Solvable potentials from below for a Coulomb-plus-quadratic potential in three dimensions

(a) A particle in three dimensions has H = −∇² + V with V = r²/2 + 2/r (ħ²/2m = 1). E₀ < E₁ < … are its levels with angular momentum ℓ = 2. Bound the first levels from below, each by its own solvable potential, and enclose the spacing E₁ − E₀.
(b) As in (a), with V = r²/2 + 6/r.

Bounds are rounded outwards (lower ones down, upper ones up). Percentages and bounds on E₁ − E₀ come from the rounded numbers as printed.

(a) Writing ψ = r²Yf(r), with Y a spherical harmonic, makes f a radial function in 7 dimensions, with ∇²f = f″ + 6f′/r and weight r⁶.

By the min–max principle, V ≥ V₀ + C everywhere puts each level at least C above the matching level of V₀. The best V₀ can differ for each n.

Level n = 0. The harmonic potential V₀ = 169r²/400 has levels eₙ = (13/20)(4n + 7). Since
  r(V − V₀ − 51/40) = 31r³/400 − 51r/40 + 2 = (r − 5/2)²(31r/400 + 157/3200) + (1083/3200)(r − 85/38)² ≥ 0
min–max gives E₀ ≥ 91/20 + 51/40 = 233/40.

Level n = 1. The harmonic potential V₀ = 4r²/9 has levels eₙ = (2/3)(4n + 7). Since
  r(V − V₀ − 9/8) = r³/18 − 9r/8 + 2 = (r − 3)²(r/18 + 5/96) + (9/32)(r − 7/3)² ≥ 0
min–max gives E₁ ≥ 22/3 + 9/8 = 203/24.

Level n = 2. The harmonic potential V₀ = 121r²/256 has levels eₙ = (11/16)(4n + 7). Since
  r(V − V₀ − 7/8) = 7r³/256 − 7r/8 + 2 = (7/256)r(r − 4)² + (7/32)(r − 3)² + 1/32 ≥ 0
min–max gives E₂ ≥ 165/16 + 7/8 = 179/16.

Upper bounds. The eigenvalues of H on any two-dimensional subspace, its Ritz values, lie above E₀ and E₁ in turn. Take φ = r^(7/2) e^(−3r) and the orthogonal χ = (r − 7/3)φ. Matrix elements are taken as (g, Hh) = ∫(g′h′ + Vgh). Averaging over the normalized φ², ⟨rⁿ⁺¹⟩/⟨rⁿ⟩ = (n + 14)/6, so ⟨1/r²⟩ = 3/13, ⟨1/r⟩ = 6/13, ⟨r⟩ = 7/3, ⟨r²⟩ = 35/6, ⟨r³⟩ = 140/9 and ⟨r⁴⟩ = 1190/27. Then
  (φ, Hφ) = ⟨r²/2 + 9 − 19/r + 49/(4r²)⟩ = 35/12 + 9 − 114/13 + 147/52 = 233/39
  (φ, Hχ) = ⟨r³/2 − 7r²/6 + 9r − 43 + 721/(12r) − 343/(12r²)⟩ = 70/9 − 245/36 + 21 − 43 + 721/26 − 343/52 = 25/234
  (χ, Hχ) = ⟨r⁴/2 − 7r³/3 + 211r²/18 − 67r + 2063/12 − 3185/(18r) + 2401/(36r²)⟩ = 595/27 − 980/27 + 7385/108 − 469/3 + 2063/12 − 245/3 + 2401/156 = 4813/1404
  ‖χ‖² = ⟨r² − 14r/3 + 49/9⟩ = 35/6 − 98/9 + 49/9 = 7/18
The Ritz values solve (E − 233/39)(E − 4813/546) = 625/21294, so E₀ ≤ 8075/1092 − √((517/364)² + 625/21294) < 5.97 and E₁ ≤ 8075/1092 + √((517/364)² + 625/21294) < 8.83.

So 5.82 ≤ E₀ ≤ 5.97 and 8.45 ≤ E₁ ≤ 8.83, which gives 2.48 ≤ E₁ − E₀ ≤ 3.01. Numerically (not certified) the levels are 5.933, 8.698 and 11.477, so the lower bounds 5.82, 8.45 and 11.18 miss by 4.1%, 9.0% and 11% of the first spacing.

(b) Level n = 0. The harmonic potential V₀ = 49r²/144 has levels eₙ = (7/12)(4n + 7). Since
  r(V − V₀ − 27/8) = 23r³/144 − 27r/8 + 6 = (r − 8/3)²(23r/144 + 5825/6912) + (7/768)(r − 8/9)² ≥ 0
min–max gives E₀ ≥ 49/12 + 27/8 = 179/24.

Level n = 1. The harmonic potential V₀ = 9r²/25 has levels eₙ = (3/5)(4n + 7). Since
  r(V − V₀ − 16/5) = 7r³/50 − 16r/5 + 6 = (7/50)r(r − 3)² + (21/25)(r − 223/84)² + 671/8400 ≥ 0
min–max gives E₁ ≥ 33/5 + 16/5 = 49/5.

Level n = 2. The harmonic potential V₀ = 4r²/9 has levels eₙ = (2/3)(4n + 7). Since
  r(V − V₀ − 19/8) = r³/18 − 19r/8 + 6 = (1/18)r(r − 4)² + (4/9)(r − 235/64)² + 71/9216 ≥ 0
min–max gives E₂ ≥ 10 + 19/8 = 99/8.

Upper bounds. Take φ = r⁴ e^(−3r) and the orthogonal χ = (r − 5/2)φ. Averaging over the normalized φ², ⟨rⁿ⁺¹⟩/⟨rⁿ⟩ = (n + 15)/6, so ⟨1/r²⟩ = 18/91, ⟨1/r⟩ = 3/7, ⟨r⟩ = 5/2, ⟨r²⟩ = 20/3, ⟨r³⟩ = 170/9 and ⟨r⁴⟩ = 170/3. Then
  (φ, Hφ) = ⟨r²/2 + 9 − 18/r + 16/r²⟩ = 10/3 + 9 − 54/7 + 288/91 = 2125/273
  (φ, Hχ) = ⟨r³/2 − 5r²/4 + 9r − 87/2 + 65/r − 40/r²⟩ = 85/9 − 25/3 + 45/2 − 87/2 + 195/7 − 720/91 = 46/819
  (χ, Hχ) = ⟨r⁴/2 − 5r³/2 + 97r²/8 − 69r + 745/4 − 425/(2r) + 100/r²⟩ = 85/3 − 425/9 + 485/6 − 345/2 + 745/4 − 1275/14 + 1800/91 = 14425/3276
  ‖χ‖² = ⟨r² − 5r + 25/4⟩ = 20/3 − 25/2 + 25/4 = 5/12
The Ritz values solve (E − 2125/273)(E − 2885/273) = 8464/1117935, so E₀ ≤ 835/91 − √((380/273)² + 8464/1117935) < 7.79 and E₁ ≤ 835/91 + √((380/273)² + 8464/1117935) < 10.58.

So 7.45 ≤ E₀ ≤ 7.79 and 9.80 ≤ E₁ ≤ 10.58, which gives 2.01 ≤ E₁ − E₀ ≤ 3.13. Numerically (not certified) the levels are 7.751, 10.429 and 13.136, so the lower bounds 7.45, 9.80 and 12.37 miss by 11%, 23% and 29% of the first spacing.